Counting the bound states of a well between two plateaus

A particle on the line has H = −d²/dx² + V with V = (1/4) tanh⁴x + (1/2) tanh³x + 8 tanh²x (ħ²/2m = 1). How many levels E₀ < E₁ < … lie below the continuum? Also enclose the highest of them.

Bounds are rounded outwards (lower ones down, upper ones up). Gaps and percentages come from the rounded numbers as printed.

Put t = tanh x ∈ (−1, 1), so that t′ = 1 − t² and V = t⁴/4 + t³/2 + 8t², which tends to 31/4 on the left and 35/4 on the right. The continuum starts at 31/4, which is also the min–max value of any level that doesn't exist.

The Rosen–Morse potential V₀ = 5246t²/625 + 244t/625 has levels eₙ = 5246/625 − (61/25 − n)² − (14884/390625)/(61/25 − n)² while 61/25 − n > √122/25, and a continuum from 5002/625. Since
  V − V₀ + 633/2500 = (t + 1)[(t − 3/5)²(t/4 + 641/1500) + (46/375)(t − 9/10)²] ≥ 0
min–max gives E₂ ≥ 5002/625 − 633/2500 = 31/4. So there are at most two levels.

Take φ = (sech x)^(3/2) and the orthogonal χ = tφ. Matrix elements are taken as (g, Hh) = ∫(g′h′ + Vgh). Averaging over the normalized φ², (n + 3)⟨tⁿ⁺¹⟩ = n⟨tⁿ⁻¹⟩, so ⟨t⟩ = 0, ⟨t²⟩ = 1/4, ⟨t³⟩ = 0, ⟨t⁴⟩ = 1/8, ⟨t⁵⟩ = 0 and ⟨t⁶⟩ = 5/64. Then
  (φ, Hφ) = ⟨t⁴/4 + t³/2 + 41t²/4⟩ = 1/32 + 41/16 = 83/32
  (φ, Hχ) = ⟨t⁵/4 + t⁴/2 + 47t³/4 − 3t/2⟩ = 1/16
  (χ, Hχ) = ⟨t⁶/4 + t⁵/2 + 57t⁴/4 − 5t² + 1⟩ = 5/256 + 57/32 − 5/4 + 1 = 397/256
  ‖χ‖² = ⟨t²⟩ = 1/4
The Ritz values solve (E − 83/32)(E − 397/64) = 1/64, so E₀ ≤ 563/128 − √((231/128)² + 1/64) < 2.590 and E₁ ≤ 563/128 + √((231/128)² + 1/64) < 6.208. That is below 31/4, so the count is exactly two.

The Rosen–Morse potential V₀ = 204t²/25 + 8t/25 has levels eₙ = 204/25 − (12/5 − n)² − (16/625)/(12/5 − n)² while 12/5 − n > 2/5, and a continuum from 196/25. Since
  V − V₀ + 203/1600 = t⁴/4 + t³/2 − 4t²/25 − 8t/25 + 203/1600 = (t − 1/2)²[(t + 1)(t/4 + 1/2) + 3/400] + t²/50 ≥ 0
min–max gives E₁ ≥ 7579/1225 − 203/1600 = 475109/78400.

So 6.060 ≤ E₁ ≤ 6.208, a gap of 9.4% of its binding energy (1.57). Numerically (uncertified) E₁ ≈ 6.1770. On the same scale the lower bound misses it by 7.5%, and the upper by 2.0%.